Bottom of the lowest band, from local energies, in a hexagonal lattice with plane group p6

A particle in the infinite continuum has H = −∇² + V, where

V = −0.6 C₁ + 0.6 C₂
C₁ = cos(2x − y) + cos(x − 2y) + cos(x + y)
C₂ = cos(3x − 2y) + cos(2x + y) + cos(x − 3y)

The coordinates are the phases bᵢ·r of the cell's reciprocal basis, so ∇² = ∂x² + ∂x∂y + ∂y², with energies in units of ħ²b₁²/2m. Reciprocal vectors G = (h, j) have integer entries, and |G|² = h² + hj + j². Bound the least energy E₀, which is measured from V's mean.

Bounds are rounded outwards (lower ones down, upper ones up). Percentages come from the printed numbers.

Term by term V ≥ −(0.6×3 + 0.6×3) = −3.6, and subdividing the cell proves V ≥ v = −2.71. To improve on E₀ ≥ −2.71, write H = (∇ + ∇S)†·(∇ + ∇S) + ε, with S real and periodic. Here ε = V + ∇²S − |∇S|² is the local energy of exp(−S). The first term is nonnegative and annihilates exp(−S), so min ε ≤ E₀ ≤ max ε (Barta).

Build S from C₁ and C₂. Each symmetrized wave C below has −∇²C = tC, so its coefficient in ∇Cᵢ·∇Cⱼ is that in CᵢCⱼ times (tᵢ + tⱼ − t)/2.

wave | t | size at most
C₁ | 3 | 3
C₂ | 7 | 3
C₃ = cos x + cos y + cos(x − y) | 1 | 3
C₄ = cos 2x + cos 2y + cos(2x − 2y) | 4 | 3
C₅ = cos(3x − y) + cos(2x − 3y) + cos(x + 2y) | 7 | 3
C₆ = cos 3x + cos 3y + cos(3x − 3y) | 9 | 3
C₇ = cos(4x − 2y) + cos(2x − 4y) + cos(2x + 2y) | 12 | 3
C₈ = cos(4x − y) + cos(3x − 4y) + cos(x + 3y) | 13 | 3
C₉ = cos 4x + cos 4y + cos(4x − 4y) | 16 | 3
C₁₀ = cos(5x − 3y) + cos(3x + 2y) + cos(2x − 5y) | 19 | 3
C₁₁ = cos(5x − y) + cos(4x − 5y) + cos(x + 4y) | 21 | 3
C₁₂ = cos(6x − 4y) + cos(4x + 2y) + cos(2x − 6y) | 28 | 3

C₁² = 3/2 + C₁ + C₆ + (1/2) C₇, so |∇C₁|² = 9/2 + (3/2) C₁ − (3/2) C₆ − (3/2) C₇
C₁C₂ = (1/2) C₃ + (1/2) C₄ + (1/2) C₅ + (1/2) C₈ + (1/2) C₉ + (1/2) C₁₀, so ∇C₁·∇C₂ = (9/4) C₃ + (3/2) C₄ + (3/4) C₅ − (3/4) C₈ − (3/2) C₉ − (9/4) C₁₀
C₂² = 3/2 + C₂ + C₁₁ + (1/2) C₁₂, so |∇C₂|² = 21/2 + (7/2) C₂ − (7/2) C₁₁ − (7/2) C₁₂

For S = s₁C₁ + s₂C₂, ε has mean −4.5 s₁² − 10.5 s₂², and its terms include C₁ times −0.6 − 3 s₁ − 1.5 s₁² and C₂ times 0.6 − 7 s₂ − 3.5 s₂².

The coefficients −0.2 and 3/35 would make ∇²S cancel V. Tuned for a term-by-term estimate, S = −0.13 C₁ + 0.082 C₂ gives
ε = −0.146652 − 0.23535 C₁ + 0.002466 C₂ + 0.04797 C₃ + 0.03198 C₄ + 0.01599 C₅ + 0.02535 C₆ + 0.02535 C₇ − 0.01599 C₈ − 0.03198 C₉ − 0.04797 C₁₀ + 0.023534 C₁₁ + 0.023534 C₁₂.
The waves add up to at most 1.5824 in size, so E₀ ≥ −1.730.

Tuned for the true minimum, S = −0.2 C₁ + 0.055 C₂ gives
ε = −0.2117625 − 0.06 C₁ + 0.2044125 C₂ + 0.0495 C₃ + 0.033 C₄ + 0.0165 C₅ + 0.06 C₆ + 0.06 C₇ − 0.0165 C₈ − 0.033 C₉ − 0.0495 C₁₀ + 0.0105875 C₁₁ + 0.0105875 C₁₂.
Subdivision proves −0.565 ≤ ε ≤ 0.65 everywhere.

Since min ε is concave in S, it can be maximized numerically, and then proved by subdivision. The listed waves join S in order of their terms' sizes in the last ε above. The shortfall is measured from the upper end of −0.307783 ≤ E₀ ≤ −0.307782, which Ritz's method and a Schur complement give in 453 fully symmetric functions (the ground state is positive, so it has that symmetry).

waves in S | rounded coefficients of C₁, C₂ | E₀ ≥ | relative shortfall | time
C₁ and C₂ | −0.20, 0.055 | −0.563 | 83% | 30 ms
+ C₆, C₇ | −0.21, 0.060 | −0.515 | 67% | 30 ms
+ C₃, C₄, C₁₀ | −0.20, 0.067 | −0.392 | 27% | 53 ms
+ C₅, C₈, C₉, C₁₁, C₁₂ | −0.21, 0.068 | −0.354 | 15% | 0.1 s
+ 12 more from the previous row's ε | −0.22, 0.072 | −0.3166 | 2.9% | 0.5 s
+ 24 more from the previous row's ε | −0.22, 0.073 | −0.30837 | 0.19% | 2.1 s

The dual of the first row minimizes the energy over densities subject only to the uncertainty relation ⟨−∇²⟩ ≥ (9/4) ⟨C₁⟩²/⟨9/2 + (3/2) C₁ − (3/2) C₆ − (3/2) C₇⟩ and those for other mixtures of C₁ and C₂. These means are uncertified:

mean of | relaxed density | ground state
C₁ | 1.2 | 0.9
C₂ | −0.48 | −0.29
−∇² | 0.46 | 0.38

Second-order perturbation theory gives −0.6²×(3/2)/3 − 0.6²×(3/2)/7 ≈ −0.2571, which is provably too high, by about 16% of |E₀|.